Ising network of seven spins with a staggered mode

With Pauli matrices X, Y, Z, and no cut-off on the quanta, whose energy is the unit,
H = h + a†a + gV(a + a†), g = 0.2,
h = 0.5(X₁ + X₂ + X₃ + X₄ + X₅ + X₆ + X₇) + Z₁Z₂ + Z₂Z₃ + Z₂Z₄ + Z₂Z₇ + Z₃Z₄ + Z₄Z₅ + Z₄Z₆ + Z₆Z₇,
V = Z₁ − Z₂ + Z₃ + Z₄ − Z₅ − Z₆ + Z₇.
Enclose the lowest energy E.

Bounds are rounded outwards (lower ones down, upper ones up). Gaps come from the printed numbers.

h has the lowest level −6.971. With |A|² = A†A, dropping |a + gV|² leaves h − 0.04V² ≥ −8.527, where
V² = 7 − 2(Z₁Z₂ − Z₁Z₃ − Z₁Z₄ + Z₁Z₅ + Z₁Z₆ − Z₁Z₇ + Z₂Z₃ + Z₂Z₄ − Z₂Z₅ − Z₂Z₆ + Z₂Z₇ − Z₃Z₄ + Z₃Z₅ + Z₃Z₆ − Z₃Z₇ + Z₄Z₅ + Z₄Z₆ − Z₄Z₇ − Z₅Z₆ + Z₅Z₇ + Z₆Z₇).
The bound ignores the commutators
C = [h, V] = −i(Y₁ − Y₂ + Y₃ + Y₄ − Y₅ − Y₆ + Y₇),
D = [V, C] = −2(X₁ + X₂ + X₃ + X₄ + X₅ + X₆ + X₇),
C†C = 7 − 2(Y₁Y₂ − Y₁Y₃ − Y₁Y₄ + Y₁Y₅ + Y₁Y₆ − Y₁Y₇ + Y₂Y₃ + Y₂Y₄ − Y₂Y₅ − Y₂Y₆ + Y₂Y₇ − Y₃Y₄ + Y₃Y₅ + Y₃Y₆ − Y₃Y₇ + Y₄Y₅ + Y₄Y₆ − Y₄Y₇ − Y₅Y₆ + Y₅Y₇ + Y₆Y₇).

Eigenstates have ⟨[H, Va]⟩ = ⟨(C − V)a − gV²⟩ = 0. Adding cg times this and its adjoint turns the square into |a + g(1 − c)V − gcC|², and leaves h − g²[(1 + c²)V² − c(1 − c)D + c²C†C]. Its lowest level, a lower bound on E for any c, is at least −8.525 at c = 0.01, −8.524 at 0.02, −8.524 at 0.03, −8.524 at 0.05 and −8.531 at 0.1 (near the best of eleven values tried, 70 ms in all). For c = 0.03 the operator is
h − 0.040036V² + 0.001164D − 0.000036C†C = −0.280504 + 0.497672(X₁ + X₂ + X₃ + X₄ + X₅ + X₆ + X₇) + 0.000072(Y₁Y₂ − Y₁Y₃ − Y₁Y₄ + Y₁Y₅ + Y₁Y₆ − Y₁Y₇ + Y₂Y₃ + Y₂Y₄ − Y₂Y₅ − Y₂Y₆ + Y₂Y₇ − Y₃Y₄ + Y₃Y₅ + Y₃Y₆ − Y₃Y₇ + Y₄Y₅ + Y₄Y₆ − Y₄Y₇ − Y₅Y₆ + Y₅Y₇ + Y₆Y₇) + 1.080072(Z₁Z₂ + Z₂Z₃ + Z₂Z₄ + Z₂Z₇ + Z₄Z₅ + Z₄Z₆ + Z₆Z₇) − 0.080072(Z₁Z₃ + Z₁Z₄ − Z₁Z₅ − Z₁Z₆ + Z₁Z₇ + Z₂Z₅ + Z₂Z₆ − Z₃Z₅ − Z₃Z₆ + Z₃Z₇ + Z₄Z₇ + Z₅Z₆ − Z₅Z₇) + 0.919928Z₃Z₄.

The adiabatic bound works with the coordinate q = (a + a†)/2 instead. The zero-point energy of an oscillator of frequency κ gives a†a ≥ (1 − κ²)q² − (1 − κ)/2, and what is left can be minimized at each q. The lowest level of h + 0.4qV is concave in q, so it lies above its chords, and its slope is at most 2.8 in size. At q = 0, ±0.2, …, ±1.6 it is at least −6.972, −7.426, −7.901, −8.39, −8.891, −9.401, −9.919, −10.443, −10.972. With κ = 0.15 the worst piece is −6.775 − 2.62q + 0.9775q² − 0.425, at q ≈ 1.340, so E ≥ −8.956. A finer and wider grid gives −8.955 at κ = 0.15, and a coherent state at q = 1.3 gives E ≤ −8.489.

Ritz gives −7.745 with 1 quantum, −8.127 with 2, −8.428 with 4 and −8.50092 with 8. From below, E ≥ x if every 128×128 pivot Fₙ = h + n − x − (n + 1)g²VFₙ₊₁⁻¹V is positive, where a completed square shows Fₙ ≥ n/2 for large n. With that and Ritz at 23 quanta, E is in [−8.5014951, −8.5014950] (0.4 s). Relative to the shift from h's level (≈ 1.53) the gaps are 1.7% (square), 1.5% (commutator) and 30% (adiabatic).

uncertified means | h | V² | D | C†C
lowest level at c = 0 | −6.80 | 43.03 | 4.31 | 6.56
at c = 0.03 | −6.80 | 43.08 | 4.29 | 6.57
Ritz state, with ⟨a†a⟩ ≈ 1.7 | −6.78 | 43.44 | 4.12 | 6.83

As g varies, with the lower bounds on the left:
g | square | commutator (c) | adiabatic (κ) | E | coherent state
0.05 | −7.056 | −7.056 (0.05) | −7.276 (0.7) | [−7.053, −7.052] | −7.046
0.1 | −7.321 | −7.320 (0.05) | −7.667 (0.45) | [−7.311, −7.310] | −7.301
0.15 | −7.799 | −7.797 (0.05) | −8.202 (0.25) | [−7.780, −7.779] | −7.767
0.2 | −8.527 | −8.524 (0.03) | −8.955 (0.15) | [−8.502, −8.501] | −8.489
0.3 | −10.789 | −10.786 (0.03) | −11.242 (0.05) | [−10.763, −10.762] | −10.753
0.4 | −14.108 | −14.104 (0.02) | −14.576 (0.05) | [−14.085, −14.084] | −14.080